Raising a lower bound a few Pauli strings at a time: 8 electrons in 8 orbitals of morpholine with its C4–H12 bond stretched to 2.00 Å

Morpholine (C₄H₉NO, SMILES C1COCCN1, with its heavy atoms numbered from the left), with its C4–H12 bond stretched from 1.10 to 2.00 Å. Bond lengths in Å: O–C4 1.41; C4–C5 1.53; C4–H11 1.09. We keep 8 electrons in 8 localized RHF/6-31G orbitals, and freeze the other 40. Filled in the mean field: 1 = σ(O–C4), 2 = σ(C4–C5), 3 = σ(C4–H11), 4 = σ(C4–H12). Empty: 5 = σ*(C4–H12), 6 = σ*(O–C4), 7 = σ*(C4–C5), 8 = σ*(C4–H11).

We keep only the states in which each of the orbital pairs (1, 6), (2, 7), (3, 8) and (4, 5) holds one up and one down electron. Each electron is then a qubit, which is 0 in the first orbital of its pair and 1 in the second. Qubits 1, 2, 3 and 4 are the pairs' up electrons, and 5, 6, 7 and 8 their down electrons. Leaving out states can only raise the energy, so a lower bound for these qubits is not one for the whole active space. In Pauli strings, with rounded coefficients in millihartree and without its constant or any very small terms, H is defined as the average of this sum and its image under the exchange of qubits 1 ↔ 5, 2 ↔ 6, 3 ↔ 7 and 4 ↔ 8:
−80 X1 − 1028 Z1 + 55 X2 − 900 Z2 + 55 X3 − 875 Z3 + 76 X4 − 292 Z4 − 49 X1X2 − 4 X1Z2 + 2 Y1Y2 − 6 Z1X2 − 50 X1X3 − 9 Z1X3 − 54 X1X4 + 10 X1Z4 + 2 Y1Y4 − 10 Z1X4 + 2 Z1Z4 + 179 X1X5 + 66 X1Z5 + 22 Z1Z5 − 73 X1X6 − 5 X1Z6 − 20 Z1X6 − 2 Z1Z6 − 77 X1X7 − 21 Z1X7 − 2 Z1Z7 − 72 X1X8 + 13 X1Z8 − 17 Z1X8 + 4 Z1Z8 + 60 X2X3 + 3 Z2X3 + 63 X2X4 − 18 X2Z4 − 3 Y2Y4 + 152 X2X6 + 24 X2Z6 + 15 Z2Z6 + 85 X2X7 − 3 X2Z7 + 2 Z2X7 + 87 X2X8 − 30 X2Z8 + 6 Z2X8 + 64 X3X4 − 21 X3Z4 − 2 Y3Y4 − 3 Z3X4 + 160 X3X7 + 24 X3Z7 + 14 Z3Z7 + 88 X3X8 − 32 X3Z8 + 2 Z3X8 + 153 X4X8 − 55 X4Z8 + 14 Z4Z8

E₀ is the lowest eigenvalue of this H. Its energy is linear in the moments, the expectation values of Pauli strings. As H is real, we can take the state to be real, so that strings with an odd number of Y's have moment zero. We also average the state over the exchange, so that a string and its image have the same moment. Minimizing ⟨H⟩ over all values of the moments that meet a chosen set of necessary conditions is a semidefinite program, and gives a lower bound (the moment or sum-of-squares hierarchy, or bootstrap).

The conditions that we impose are:
- Box bounds: every moment is within ±1.
- The square O†O has ⟨O†O⟩ ≥ 0 for every real combination O of the operators in a chosen basis, so that their moment matrix ⟨A†B⟩ is positive semidefinite. The basis can hold 1 and any string on one or two qubits, times i if it has an odd number of Y's. Products follow from X² = Y² = Z² = 1, XY = iZ, YZ = iX and ZX = iY. A moment enters the program when it first appears in H or in a condition, so a larger basis can bring new unknowns. So we test a candidate on the known part of its matrix, leaving out the operators whose products with it are new moments.

This H is small enough to diagonalize, so we do that first. To make a trial state, we take the main kets of the exact lowest state, and optimize and round their amplitudes. This trial state, which we don't normalize, gives an upper bound. Its kets give the qubits in order, with Z = 1 on 0 and Z = −1 on 1.
ψ = 200|00000000⟩ − 49|00010001⟩ − 18|00100010⟩ − 17|10001000⟩ − 16|01000100⟩ + 6|00010000⟩ − 6|00010010⟩ + 6|00000001⟩ − 6|00100001⟩ − 5|00010100⟩ − 5|01000001⟩ + 5|00110011⟩ + 4|00011000⟩ − 4|00100100⟩ − 4|01000010⟩ + 4|10000001⟩ + 4|10011001⟩ + 4|01010101⟩ + 3|01001000⟩ + 3|00101000⟩ + 3|10000100⟩ + 3|10000010⟩ − 2|01100000⟩ + 2|10101010⟩ − 2|00000110⟩ + 2|01100110⟩ + |11000000⟩ − |01010000⟩ + |11001100⟩ + |00110001⟩ − |00000101⟩ + |00010011⟩
Its energy is U ≈ −3118.035, and its correlation energy, counted from its first ket, is 90. By the gap we mean U minus the lower bound, and by a gain or loss a rise or fall of the lower bound. We also use E₀ to judge our progress and decide when to stop.

We start with these operators in the basis:
Basis: 1
The bound is then −5315.

At each step we look for single operators or small groups that would rule out the current minimizer, and shortlist them, mainly by cheap estimates that use ψ. We try each candidate by solving again, and keep the one that raises the bound most per operator. Those that we show or work through are picked afterwards: the winner, and a sample that favours large gains and violations. Choices are made before rounding, and ties or very near ties are broken arbitrarily. Gains, losses and computed bounds follow from the rounded gaps, so a very small gain or loss shows as zero. Moments, matrix entries, weights and other diagnostics are each rounded from unrounded values, so they can disagree in the last digits, or show as zero when small. Numbers are computed in floating point unless they are called proved. Proved bounds are rounded outwards, and the windows between them come from the printed numbers, as do percentages. By the minimizer we mean the optimal moments, taken near their analytic centre if they aren't unique.

Step 1. The gap is 2197. We try 13 candidates, and show 7.
The off-diagonal moments that lower the minimizer's energy most, relative to ψ, are ⟨X1X5⟩ = −1 (−0.17 in ψ; coefficient 179 in ⟨H⟩, counting every term with this moment), ⟨X3X7⟩ = −1 (−0.18 in ψ; coefficient 160 in ⟨H⟩), ⟨X2X6⟩ = −1 (−0.16 in ψ; coefficient 152 in ⟨H⟩) and ⟨X2X8⟩ = −1 (−0.04 in ψ; coefficient 87 in ⟨H⟩).
Gains from some candidates: X1, X2 and X4 → 218; X1, X4 and X5 → 203; X1, X4 and Z5 → 194; X1, X4 and X6 → 218; X1, X4 and X7 → 218; Z4, Z4Z5 and Z4X7 → 90; X8, Z1X8 and Z5X8 → 98.
A larger group can help where its members can't. So when progress is slow, we may also add many of a block's operators at once, and repeatedly drop those that the certificate needs least. Of the groups along the way that are small enough for one step (never over 14) and keep over 15% of the gain that the pruning starts with, we take the one that gains most per operator. Blocks that lack fewer than four operators are left out. A dash means that the operators added gain too little to be worth pruning, or that pruning left no such group. The pruning starts from only 40 of the missing operators.
missing operators | group left by pruning | its gain | per operator
276 | Z1, X1X2, X1X4, X1X5, X1X6, X1X7 | 765 | 128
We keep Z1, X1X2, X1X4, X1X5, X1X6 and X1X7.

The dual solution is a certificate: it writes ⟨H⟩ as the bound plus nonnegative terms, such as weighted squares. A term's slack is its value in ψ, so the slacks add up to the gap and show where the bound, or ψ, falls short. In a tight certificate, an operator's square can therefore have a large weight only if the operator nearly annihilates ψ. A certificate's split into squares isn't unique, so squares that we quote in different places can come from different splits.

Step 2. The gap is 1432. We try 29 candidates, and show 7.
Terms with most slack, taking at most one from each block: the square of X1X4 + 0.94 X1X2 + 0.91 X1X6 + 0.86 X1X7 + … with weight 52 has 160; 160(1 + ⟨X3X7⟩) has 131.
(a) The minimizer has ⟨X2⟩ = −1 (0.00 in ψ; coefficient 55 in ⟨H⟩) and ⟨X2X6⟩ = −1 (−0.16 in ψ; coefficient 152 in ⟨H⟩). For O = X1 + X1X2 + X1X6,
⟨O†O⟩ = 3 + 4⟨X2⟩ + 2⟨X2X6⟩ = 3.00 − 4.00 − 2.00 = −3.00, against 2.7 in ψ.
Adding X1 would constrain ⟨X1⟩, ⟨X4⟩, ⟨X2⟩ and ⟨X3⟩, whose box-bound terms have slack 80 + 79 + 55 + 55 = 269. It gains 243.
(b) The minimizer has ⟨X2Z4⟩ = 1 (0.00 in ψ; coefficient −18 in ⟨H⟩), ⟨X2Z8⟩ = 1 (0.00 in ψ; coefficient −30 in ⟨H⟩) and ⟨Z4⟩ = 1. For O = X1 + X1X2 + X1X6 − X1Z8,
⟨O†O⟩ = 4 + 4⟨X2⟩ − 2⟨Z4⟩ + 2⟨X2X6⟩ − 2⟨X2Z8⟩ − 2⟨X2Z4⟩ = 4.00 − 4.00 − 2.00 − 2.00 − 2.00 − 2.00 = −8.00, against 1.9 in ψ.
Adding X1 and X1Z8 would constrain ⟨X1⟩, ⟨X4⟩, ⟨X2⟩, ⟨X3⟩ and 7 more, whose box-bound terms have slack 80 + 79 + 55 + 55 + 178 = 447. They gain 402, and separately they gain 243 and 103.
Gains from other candidates: X1, X1X3 and X1Z8 → 545; Z1Z5 → 43; Z1X6 → 39; X1X8 → 132; X1Z8 → 103.
We keep X1. The new certificate has X1 in the square of X1X4 + 0.72 X1X7 + 0.59 X1 − 0.52 X1X5 − 0.53 + …, with weight 65, and its cross terms with X1 supply all of the coefficient −80 of ⟨X1⟩ in ⟨H⟩.

Step 3. The gap is 1189. We try 29 candidates, and show 11.
(a) The minimizer has ⟨Z1X2⟩ = 1 (0.00 in ψ; coefficient −6 in ⟨H⟩), ⟨Z1X6⟩ = 1 (0.00 in ψ; coefficient −20 in ⟨H⟩) and ⟨X2X6⟩ = −0.99 (−0.16 in ψ; coefficient 152 in ⟨H⟩). For O = iY1 + X1X2 + X1X6,
⟨O†O⟩ = 3 − 2⟨Z1X2⟩ − 2⟨Z1X6⟩ + 2⟨X2X6⟩ = 3.00 − 2.00 − 2.00 − 1.98 = −2.98, against 2.7 in ψ.
Adding iY1 would constrain ⟨X1Z5⟩, ⟨Z1X7⟩, ⟨Z1X6⟩, ⟨Z1X4⟩ and ⟨Z1X2⟩, whose box-bound terms have slack 66 + 21 + 20 + 10 + 6 = 123. It gains 125.
(b) The minimizer has ⟨X2Z4⟩ = 1 (0.00 in ψ; coefficient −18 in ⟨H⟩) and ⟨X2Z8⟩ = 1 (0.00 in ψ; coefficient −30 in ⟨H⟩). For O = X1X2 + X1X6 − X1Z8,
⟨O†O⟩ = 3 + 2⟨X2X6⟩ − 2⟨X2Z8⟩ − 2⟨X2Z4⟩ = 3.00 − 1.98 − 2.00 − 2.00 = −2.98, against 2.7 in ψ.
Adding X1Z8 would constrain ⟨X4Z8⟩, ⟨Z4⟩, ⟨X2Z8⟩, ⟨X3Z4⟩ and 3 more, whose box-bound terms have slack 51 + 34 + 30 + 21 + 41 = 177. It gains 159.
Gains from other candidates: iY1, X1X3 and X1Z8 → 438; iY1 and X1Z8 → 291; Z4 → 15; Z5 → 98; X1X3 → 102; X1Z5 → 118; iX1Y6 → 132; iX1Y7 → 71; X1X8 → 132.
We keep X1Z8. To see why X1Z8 and X1 go together, note that X1Z8|00000000⟩ = X1|00000000⟩. So this ket of ψ is annihilated by X1Z8 − X1. Its square averages to 0.24 in ψ, against 1.0 for X1Z8 alone. The new certificate has X1Z8 in the square of X1Z8 − X1 − 0.19 X1X4 − 0.1 X1X2 + …, with weight 146, and its cross terms with X1Z8 supply all of the coefficient −55 of ⟨X4Z8⟩ in ⟨H⟩.

In tables, O combines the new operators, and perhaps some already in the basis, so that its square has a negative average at the minimizer.

Step 4. The gap is 1030. We try 29 candidates, and show 9.
Terms with most slack: the square of X1X2 + 0.97 X1X6 + 0.77 X1X4 + 0.69 X1X7 + … with weight 70 has 185; 160(1 + ⟨X3X7⟩) has 131; 153(1 + ⟨X4X8⟩) has 83.
Off the diagonal, the energy is lowered most by ⟨X3X7⟩ = −1 (−0.18 in ψ; coefficient 160 in ⟨H⟩), ⟨X2X6⟩ = −0.99 (−0.16 in ψ; coefficient 152 in ⟨H⟩), ⟨X4X8⟩ = −1 (−0.46 in ψ; coefficient 153 in ⟨H⟩) and ⟨X2X7⟩ = −0.92 (−0.03 in ψ; coefficient 85 in ⟨H⟩).
The minimizer has ⟨X1Z5⟩ = −1 (0.00 in ψ; coefficient 66 in ⟨H⟩), ⟨X1⟩ = 0.01 and ⟨Z1⟩ = 0.99. For O = Z1 − Z1X5 − 1.4,
⟨O†O⟩ = 3.96 − 2⟨X1⟩ − 2.8⟨Z1⟩ + 2.8⟨X1Z5⟩ = 3.96 − 0.02 − 2.77 − 2.80 = −1.63, against 1.2 in ψ.
Adding Z1X5 would constrain ⟨X1Z5⟩, whose box-bound term has slack 66. It gains 63.
Other candidates:
add | O | ⟨O†O⟩ | in ψ | gain
iY1 | iY1 + X1X2 + X1X6 | −3.0 | 2.7 | 132
iY1, X1X3, X1Z5 | iY1 + X1X3 + X1X4 − X1Z5 + X1X7 | −15 | 6.4 | 349
iY1, X1Z5 | iY1 + X1X2 − X1Z5 + X1X6 | −8.0 | 5.7 | 207
X1Z2 | X1Z2 − 0.6 X1X5 + 0.6 X1X6 − 0.6 | −1.6 | 1.9 | 35
X1X3 | X1X3 + 0.9 X1X4 + 0.9 X1X7 | −2.3 | 2.2 | 143
X1Z3 | X1Z3 − X1X6 + X1X7 | −2.7 | 3.0 | 15
X1Z5 | X1X2 − X1Z5 + X1X6 | −3.0 | 2.7 | 116
X4Z5 | X4Z5 + 0.7 X1X4 − 0.7 | −0.67 | 1.9 | 21
We keep X1X3.

Step 5. The gap is 887. We try 29 candidates, and show 10.
(a) The minimizer has ⟨Z1X2⟩ = 1 (0.00 in ψ; coefficient −6 in ⟨H⟩), ⟨Z1X6⟩ = 1 (0.00 in ψ; coefficient −20 in ⟨H⟩) and ⟨X2X6⟩ = −0.99 (−0.16 in ψ; coefficient 152 in ⟨H⟩). For O = X1X2 − X1Z5 + X1X6,
⟨O†O⟩ = 3 − 2⟨Z1X6⟩ + 2⟨X2X6⟩ − 2⟨Z1X2⟩ = 3.00 − 2.00 − 1.98 − 2.00 = −2.98, against 2.7 in ψ.
Adding X1Z5 would constrain ⟨X1Z5⟩, ⟨Z1X7⟩, ⟨Z1X6⟩, ⟨Z1X8⟩ and 3 more, whose box-bound terms have slack 66 + 21 + 20 + 16 + 19 = 142. It gains 137.
(b) The minimizer has ⟨X2X3⟩ = 1.00 (−0.01 in ψ; coefficient 60 in ⟨H⟩) and ⟨Z3⟩ = 1. For O = X1X7 − 0.7 X1X6 + 0.7 iX1Y7,
⟨O†O⟩ = 1.98 − 1.4⟨X2X3⟩ − 1.4⟨Z3⟩ = 1.98 − 1.40 − 1.40 = −0.82, against 0.62 in ψ.
Adding iX1Y7 would bring in the new moment ⟨Y1Y7⟩, and constrain ⟨Z3⟩, whose box-bound term has slack 17. It gains 171.
Gains from other candidates: iY1 → 136; iY1 and X1Z5 → 206; X4 and Z5 → 132; Z5 → 101; iX1Y6 → 165; X1Z6 → 44; Z1X8 → 21; X4Z5 → 26.
We keep iX1Y7. Note that iX1Y7|00000000⟩ = −X1X7|00000000⟩. So this ket of ψ is annihilated by iX1Y7 + X1X7. Its square averages to 0.039 in ψ, against 1.0 for iX1Y7 alone. The new certificate has iX1Y7 in the square of X1X7 + 0.99 iX1Y7 + 0.18 X1X3 + 0.1 X1X4 + …, with weight 442.

Step 6. The gap is 716. We try 29 candidates, and show 8.
(a) The minimizer has ⟨Z1X2⟩ = 1 (0.00 in ψ; coefficient −6 in ⟨H⟩), ⟨Z1X6⟩ = 1 (0.00 in ψ; coefficient −20 in ⟨H⟩) and ⟨X2X6⟩ = −0.99 (−0.16 in ψ; coefficient 152 in ⟨H⟩). For O = iY1 + X1X2 + X1X6,
⟨O†O⟩ = 3 − 2⟨Z1X2⟩ − 2⟨Z1X6⟩ + 2⟨X2X6⟩ = 3.00 − 2.00 − 2.00 − 1.98 = −2.98, against 2.7 in ψ.
Adding iY1 would constrain ⟨X1Z5⟩, ⟨Z1X7⟩, ⟨Z1X6⟩, ⟨Z1X4⟩ and 3 more, whose box-bound terms have slack 66 + 21 + 20 + 10 + 23 = 140. It gains 137.
(b) For O = X1X2 − X1Z5 + X1X6,
⟨O†O⟩ = 3 − 2⟨Z1X6⟩ + 2⟨X2X6⟩ − 2⟨Z1X2⟩ = 3.00 − 2.00 − 1.98 − 2.00 = −2.98, against 2.7 in ψ.
Adding X1Z5 would constrain ⟨X1Z5⟩, ⟨Z1X7⟩, ⟨Z1X6⟩, ⟨Z1X8⟩ and 3 more, whose box-bound terms have slack 66 + 21 + 20 + 16 + 19 = 142. It gains 140.
Gains from other candidates: X4 and Z5 → 132; X1Z3 → 31; X1Z4 → 33; iY1X5 → 61; iX1Y6 → 132; X4Z5 → 26.
We keep X1Z5. Note that X1Z5|00000000⟩ = X1|00000000⟩. So this ket of ψ is annihilated by X1Z5 − X1. Its square averages to 0.032 in ψ, against 1.0 for X1Z5 alone. The new certificate has X1Z5 in the square of X1Z5 − 0.99 X1 − 0.43 Z1 + 0.44 + …, with weight 75, and its cross terms with X1Z5 supply all of the coefficient 66 of ⟨X1Z5⟩ in ⟨H⟩.

Step 7. The gap is 576. We try 29 candidates, and show 10.
Terms with most slack: the square of X1X6 + 0.84 X1X2 + 0.6 X1X4 − 0.42 X1X5 + … with weight 85 has 165; 153(1 + ⟨X4X8⟩) has 83; 22(1 + ⟨Z1Z5⟩) has 44.
Off the diagonal, the energy is lowered most by ⟨X2X6⟩ = −0.99 (−0.16 in ψ; coefficient 152 in ⟨H⟩), ⟨X4X8⟩ = −1 (−0.46 in ψ; coefficient 153 in ⟨H⟩) and ⟨X1X8⟩ = 0.75 (0.04 in ψ; coefficient −72 in ⟨H⟩).
add | O | ⟨O†O⟩ | in ψ | gain
iY1 | X1 + iY1 − X1Z8 | −2.9 | 1.0 | 65
Z2, Z6, Z2Z6 | Z2 + Z6 − Z2Z6 − 1 | −8.0 | 0.10 | 41
X4 | Z1 − 0.8 X4 − 0.8 | −1.3 | 0.69 | 11
X1Z2 | X1Z2 + 0.6 X1X3 − 0.6 X1Z5 + 0.6 X1X7 | −1.7 | 0.78 | 40
iX1Y3 | X1X3 + 0.8 iX1Y3 + 0.7 X1X4 − 0.5 X1X5 | −0.45 | 0.79 | 15
X1Z3 | X1Z3 − 0.7 X1X4 − 0.7 X1X6 − 0.6 X1Z5 | −2.3 | 1.1 | 31
Y1Y5 | X1X5 − 0.8 Y1Y5 − 0.6 X1X4 | −0.49 | 3.6 | 17
iX1Y6 | X1X6 + 0.7 X1X2 + 0.7 iX1Y6 | −0.80 | 0.38 | 134
X1Z6 | X1Z6 + 0.8 X1X4 − 0.7 X1X5 + 0.6 X1X3 | −3.1 | 2.5 | 45
iY1Z8 | X1 − X1Z8 − iY1Z8 | −2.9 | 1.0 | 8
We keep iX1Y6. Note that iX1Y6|00000000⟩ = −X1X6|00000000⟩. So this ket of ψ is annihilated by iX1Y6 + X1X6. Its square averages to 0.030 in ψ, against 1.0 for iX1Y6 alone. The new certificate has iX1Y6 in the square of X1X6 + 0.99 iX1Y6 + 0.17 X1X2 + 0.09 X1X4 + …, with weight 454.

Step 8. The gap is 442. We try 29 candidates, and show 9.
add | O | ⟨O†O⟩ | in ψ | gain
iY1 | X1 + iY1 − X1Z8 | −3.0 | 1.0 | 64
Z3, Z7 | Z3 + Z7 − 1 | −3.0 | 1.1 | 27
X8 | X1 − 0.8 X1Z8 − 0.6 X8 | −0.43 | 0.54 | 18
Z8 | Z1 + Z8 − 1 | −3.0 | 1.0 | 9
X1Z2 | X1Z2 + 0.6 X1X3 − 0.6 X1Z5 + 0.6 X1X7 | −1.7 | 0.78 | 38
X1Z4 | X1 − X1Z4 − X1Z8 | −3.0 | 1.5 | 38
X1Z6 | X1Z6 + 0.8 X1X4 − 0.7 X1X5 + 0.6 X1X2 | −3.0 | 2.5 | 43
X1X8 | X1Z5 − 0.8 X1X8 − 0.7 X1 | −1.0 | 0.73 | 98
Z5X8 | Z5X8 − 0.6 X1Z5 − 0.8 | −0.47 | 1.9 | 16
We keep X1X8. The new certificate has X1X8 in the square of X1X4 + 0.98 X1X8 + 0.38 Z1 − 0.4 + …, with weight 78, and its cross terms with X1X8 supply −62 of the coefficient −72 of ⟨X1X8⟩ in ⟨H⟩.

Step 9. The gap is 344. We try 29 candidates, and show 8.
Terms with most slack: the square of X1X4 + 0.96 X1X8 − 0.5 X1Z8 + 0.44 X1 + … with weight 76 has 81; 22(1 + ⟨Z1Z5⟩) has 44; 15(1 + ⟨Z2Z6⟩) has 30.
Off the diagonal, the energy is lowered most by ⟨X4X8⟩ = −0.99 (−0.46 in ψ; coefficient 153 in ⟨H⟩), ⟨X2Z6⟩ = −1 (0.00 in ψ; coefficient 24 in ⟨H⟩) and ⟨X3Z7⟩ = −1 (0.00 in ψ; coefficient 24 in ⟨H⟩).
add | O | ⟨O†O⟩ | in ψ | gain
Z2, Z6, Z2Z6 | Z2 + Z6 − Z2Z6 − 1 | −7.9 | 0.10 | 37
X1Z2 | X1Z2 + 0.6 X1X3 − 0.6 X1Z5 + 0.6 X1X7 | −1.7 | 0.78 | 43
iX1Y4 | iX1Y4 − 0.7 Z1 + 0.7 X1X4 | −0.81 | 0.73 | 99
Y1Y4 | Y1Y4 + 0.7 X1X4 + 0.7 | −0.86 | 0.73 | 83
X1Z6 | X1Z6 + 0.6 X1X3 − 0.6 X1X5 − 0.6 | −1.7 | 1.9 | 43
iX1Y8 | iX1Y8 − 0.6 iX1Y6 − 0.6 iX1Y7 + 0.6 X1X8 | −1.5 | 1.0 | 104
Z1Z8 | Z1 − Z1Z8 − 1 | −2.9 | 1.0 | 8
Z2X6 | Z2X6 − 0.7 X1X6 + 0.7 | −0.85 | 2.0 | 4
We keep iX1Y8. Note that iX1Y8|00000000⟩ = −X1X8|00000000⟩. So this ket of ψ is annihilated by iX1Y8 + X1X8. Its square averages to 0.24 in ψ, against 1.0 for iX1Y8 alone. The new certificate has iX1Y8 in the square of X1X8 + 0.84 iX1Y8 + 0.53 X1X4 − 0.36 X1Z8 + …, with weight 141.

Step 10. The gap is 240.2. We try 29 candidates, and show 12.
Terms with most slack: 22(1 + ⟨Z1Z5⟩) has 44; 15(1 + ⟨Z2Z6⟩) has 30.
(a) The minimizer has ⟨Z1Z5⟩ = −1 (1.00 in ψ) and ⟨Z1⟩ = 0.98. For O = X1 + iY1 − X1Z5,
⟨O†O⟩ = 3 − 4⟨Z1⟩ + 2⟨Z1Z5⟩ = 3.00 − 3.92 − 2.00 = −2.92, against 1.1 in ψ.
Adding iY1 would constrain ⟨Z1Z5⟩ and ⟨Z1Z8⟩, whose box-bound terms have slack 44 + 7 = 51. It gains 55.0.
(b) For O = X1 − X1Z5 − iY1Z5,
⟨O†O⟩ = 3 − 4⟨Z1⟩ + 2⟨Z1Z5⟩ = 3.00 − 3.92 − 2.00 = −2.92, against 1.1 in ψ.
Adding iY1Z5 would bring in 4 new moments, and constrain ⟨Z1Z5⟩, whose box-bound term has slack 44. It gains 44.0.
Gains from other candidates: Z2 → 3.4; Z2, Z6 and Z2X6 → 58.5; X1Z2 → 43.0; iX1Y4 → 2.6; X1Z4 → 45.0; Y1Y4 → 5.3; Z1Z5 → 42.4; X1Z6 → 43.0; iY1Z6 → 5.3; Y1Y8 → 7.7.
We keep iY1. The new certificate has iY1 in the square of Z1 + 0.73 X1 + 0.38 iY1 + 0.3 X1X7 − 1.04 + …, with weight 87, and its cross terms with iY1 supply −19 of the coefficient −21 of ⟨Z1X7⟩ in ⟨H⟩.

Step 11. The gap is 185.2. We try 29 candidates, and show 6.
Off the diagonal, the energy is lowered most by ⟨X2Z6⟩ = −1 (0.00 in ψ; coefficient 24 in ⟨H⟩), ⟨X3Z7⟩ = −1 (0.00 in ψ; coefficient 24 in ⟨H⟩) and ⟨X4X8⟩ = −0.55 (−0.46 in ψ; coefficient 153 in ⟨H⟩).
add | O | ⟨O†O⟩ | in ψ | gain
Z2 | Z2 − 0.7 X1 − 0.7 | −0.81 | 0.60 | 3.9
X6 | iX1Y6 + 0.7 X6 + 0.7 X1X6 | −0.81 | 0.60 | 4.2
X1Z2 | X1Z2 − 0.6 X1X5 + 0.6 X1X7 − 0.6 | −1.7 | 1.9 | 43.0
X1Z2, X1Z6 | X1Z2 + X1Z6 − 0.8 X1X5 − 0.8 | −5.4 | 5.0 | 73.0
X1Z6 | X1Z6 − 0.6 X1X5 + 0.6 X1X7 − 0.6 | −1.7 | 1.9 | 43.1
X1Z7 | X1Z7 + 0.6 iY1 − 0.6 X1X2 − 0.6 X1X8 | −1.5 | 0.87 | 30.6
We keep X1Z6. The new certificate has X1Z6 in the square of X1X6 + 0.99 iX1Y6 + 0.3 X1Z6 + 0.17 X1X2 + …, with weight 235, and its cross terms with X1Z6 supply all of the coefficient 24 of ⟨X2Z6⟩ in ⟨H⟩.

Step 12. The gap is 142.1. We try 29 candidates, and show 11.
(a) The minimizer has ⟨Z2Z6⟩ = −1 (0.99 in ψ) and ⟨Z2⟩ = 0.99. For O = X1 − X1Z2 − X1Z6,
⟨O†O⟩ = 3 − 4⟨Z2⟩ + 2⟨Z2Z6⟩ = 3.00 − 3.96 − 2.00 = −2.96, against 1.1 in ψ.
Adding X1Z2 would bring in the new moment ⟨Z2Z8⟩, and constrain ⟨Z2Z6⟩, whose box-bound term has slack 30. It gains 29.9.
(b) The minimizer has ⟨Z4Z8⟩ = −1 (0.99 in ψ) and ⟨Z4⟩ = 0.83. For O = X1Z4 + X1Z8 − 0.9 X1,
⟨O†O⟩ = 2.81 + 2⟨Z4Z8⟩ − 3.6⟨Z4⟩ = 2.81 − 2.00 − 2.99 = −2.18, against 1.6 in ψ.
Adding X1Z4 would bring in the new moment ⟨Z2Z8⟩, and constrain ⟨Z4Z8⟩, whose box-bound term has slack 28. It gains 37.7.
Gains from other candidates: Z2, Z6 and Z2Z6 → 29.5; Z2 and Z2Z6 → 29.1; iX1Y2 → 6.9; Z1Z2 → 2.0; Z1Z2 and Z1Z6 → 31.1; X1Z3 → 31.3; Z1Z4 → 1.5; iX1Y5 → 4.2; X1Z7 → 30.4.
We keep X1Z4.

Step 13. The gap is 104.4. We try 29 candidates, and show 9.
(a) The minimizer has ⟨X2Z7⟩ = 1 (0.00 in ψ; coefficient −3 in ⟨H⟩), ⟨Z3X4⟩ = 1 (0.04 in ψ; coefficient −3 in ⟨H⟩), ⟨Z1X2⟩ = −0.02, ⟨Z1Z7⟩ = 1, ⟨Z1X8⟩ = 0.01 and ⟨X2X8⟩ = −0.05. For O = X1Z3 − 0.6 X1X4 − 0.6 X1Z5 − 0.6 X1X6,
⟨O†O⟩ = 2.08 − 1.2⟨Z3X4⟩ − 1.2⟨Z1Z7⟩ − 1.2⟨X2Z7⟩ + 0.72⟨Z1X8⟩ + 0.72⟨X2X8⟩ + 0.72⟨Z1X2⟩ = 2.08 (diagonal) − 3.64 (cross terms) = −1.56, against 0.87 in ψ.
Adding X1Z3 would bring in 7 new moments, and constrain ⟨X3Z7⟩, ⟨X2Z7⟩, ⟨Z3X4⟩ and ⟨Z3X8⟩, whose box-bound terms have slack 24 + 3 + 3 + 2 = 32. It gains 31.1.
(b) The minimizer has ⟨Z2Z6⟩ = −1 (0.99 in ψ) and ⟨Z2⟩ = 0.98. For O = X1 − X1Z2 − X1Z6,
⟨O†O⟩ = 3 − 4⟨Z2⟩ + 2⟨Z2Z6⟩ = 3.00 − 3.92 − 2.00 = −2.92, against 1.1 in ψ.
Adding X1Z2 would constrain ⟨Z2Z6⟩, whose box-bound term has slack 30. It gains 29.9.
Gains from other candidates: Z2, Z6 and Z2Z6 → 29.6; Z3, Z7 and X3Z7 → 47.2; iY4 → 1.9; Z1Z2 → 1.8; Z1X4 → 1.8; Z1Z4 → 1.3; iY1Z8 → 0.2.
We keep X1Z3.

Step 14. The gap is 73.3. We try 29 candidates, and show 9.
(a) The minimizer has ⟨Y1Y2⟩ = −1 (−0.01 in ψ; coefficient 2 in ⟨H⟩) and ⟨Z2⟩ = 0.98. For O = Z1Z2 − 0.7 Z1 − 0.7 X1X2,
⟨O†O⟩ = 1.98 − 1.4⟨Z2⟩ + 1.4⟨Y1Y2⟩ = 1.98 − 1.37 − 1.40 = −0.79, against 0.59 in ψ.
Adding Z1Z2 would bring in the new moments ⟨Y1Z2Y6⟩, ⟨Y1Z2Y7⟩ and ⟨Y1Z2Y8⟩, and constrain ⟨Y1Y2⟩, whose box-bound term has slack 2. It gains 1.8.
(b) The minimizer has ⟨Z2Z6⟩ = −1 (0.99 in ψ). For O = X1 − X1Z2 − X1Z6,
⟨O†O⟩ = 3 − 4⟨Z2⟩ + 2⟨Z2Z6⟩ = 3.00 − 3.92 − 2.00 = −2.92, against 1.1 in ψ.
Adding X1Z2 would bring in the new moment ⟨Z2Z3⟩, and constrain ⟨Z2Z6⟩, whose box-bound term has slack 30. It gains 29.9.
Gains from other candidates: iY2 → 1.9; iY4 → 1.9; Y1Y2 → 2.2; iX1Y3 → 0.3; Y1Y4 → 2.8; iZ1Y4 → 1.7; X1Z7 → 27.8.
We keep X1Z2. The new certificate has X1Z2 in the square of X1 − 0.63 X1X6 − 0.62 iX1Y6 − 0.55 X1Z2 + …, with weight 26, and its cross terms with X1Z2 supply 18 of the coefficient 24 of ⟨X2Z6⟩ in ⟨H⟩.

Step 15. The gap is 43.4. We try 29 candidates, and show 9.
Terms with most slack: 14(1 + ⟨Z3Z7⟩) has 28.
Off the diagonal, the energy is lowered most by ⟨X4X8⟩ = −0.52 (−0.46 in ψ; coefficient 153 in ⟨H⟩), ⟨X1X5⟩ = −0.185 (−0.167 in ψ; coefficient 179 in ⟨H⟩) and ⟨X2X6⟩ = −0.172 (−0.157 in ψ; coefficient 152 in ⟨H⟩).
add | O | ⟨O†O⟩ | in ψ | gain
iY2 | iY1 + 0.7 X1 + 0.7 iY2 | −0.79 | 0.59 | 1.9
iY4 | iY1 + 0.7 X1 + 0.7 iY4 | −0.79 | 0.58 | 1.9
iY1Z3, iY1Z7 | iY1 − iY1Z3 − iY1Z7 | −2.9 | 1.1 | 26.8
Y1Y4 | Z1 − Y1Y4 − 1.4 | −1.6 | 1.2 | 2.7
Z1Z4 | Z1Z4 − 0.7 X1X4 − 0.7 | −0.73 | 0.73 | 1.7
iX1Y5 | iX1Y5 + 0.6 X1X5 + 0.6 iX1Y6 + 0.6 iX1Y8 | −1.5 | 0.89 | 3.9
X1Z7 | X1 − X1Z3 − X1Z7 | −2.9 | 1.1 | 27.8
iY1Z8 | X1 + iY1 − X1Z8 − iY1Z8 | −0.37 | 0.012 | 0.1
Z3Z5, Z5Z7 | Z3Z5 + Z5Z7 − 1 | −2.8 | 1.1 | 26.6
We keep X1Z7.

Steps 16 to 19, showing only what we keep:
step | gap | add | O | ⟨O†O⟩ | in ψ | gain
16 | 15.58 | iX1Y5 | iX1Y5 + 0.6 X1X5 + 0.6 iX1Y6 + 0.6 iX1Y8 | −1.5 | 0.89 | 3.91
17 | 11.67 | Y1Y5 | iX1Y5 + 0.5 X1X5 − 0.5 Y1Y5 + 0.2 | −0.034 | 0.0031 | 1.67
18 | 10.00 | Z4Z6, Z4Z8, Z6Z8 | Z4Z6 − Z4Z8 + Z6Z8 − 1 | −0.91 | 1.0 | 1.70
19 | 8.30 | Z4, iY4X8 | Z4 + 0.5 iY4X8 − 0.5 Z4Z8 − 0.5 | −0.15 | 0.024 | 3.08

With 27 operators added, the bound is −3123.26 and the gap is 5.22. We stop here to keep the program small.

To see which of the first 18 choices still matter, we take each out of the final basis in turn:
operators | gain when added | loss if removed now
Z1, X1X2, X1X4, X1X5, X1X6, X1X7 | 765 | 1236
X1 | 243 | 63.2
X1Z8 | 159 | 5.41
X1X3 | 143 | 148.8
iX1Y7 | 171 | 150.7
X1Z5 | 140 | 0.49
iX1Y6 | 134 | 147.9
X1X8 | 98 | 64.5
iX1Y8 | 104 | 23.86
iY1 | 55.0 | 3.07
X1Z6 | 43.1 | 29.7
X1Z4 | 37.7 | 14.31
X1Z3 | 31.1 | 28.6
X1Z2 | 29.9 | 29.9
X1Z7 | 27.8 | 27.8
iX1Y5 | 3.91 | 5.59
Y1Y5 | 1.67 | 1.55
Z4Z6, Z4Z8, Z6Z8 | 1.70 | 4.74

The sum-of-squares certificate for the conditions that we chose, rounded to rational numbers and verified in exact arithmetic, proves E₀ ≥ −3123.26. These are some of its main squares:
weight | operator | slack
429 | X1X6 + 0.98 iX1Y6 + 0.18 X1X2 + 0.08 X1X4 + … | 0.9
418 | X1X7 + 0.98 iX1Y7 + 0.19 X1X3 − 0.08 + … | 0.8
414 | Z1 − 0.19 X1X5 − 0.17 iX1Y5 − 1.05 + … | 0.5
118 | X1X8 + 0.87 iX1Y8 + 0.46 X1X4 − 0.22 X1Z4 + … | 0.8
57 | X1 − 0.35 iX1Y5 − 0.28 X1Z2 − 0.27 X1Z7 + … | 1.0
44 | iX1Y5 + 0.87 X1X5 − 0.33 iY1 − 0.31 X1Z5 + … | 0.1

With the trial state, we have proved −3123.26 ≤ E₀ ≤ −3118.03, a window of 5.23, or 5.8% of ψ's correlation energy. Our earlier diagonalization gave E₀ ≈ −3119.81, so the lower bound is off by 3.45 and the upper by 1.78.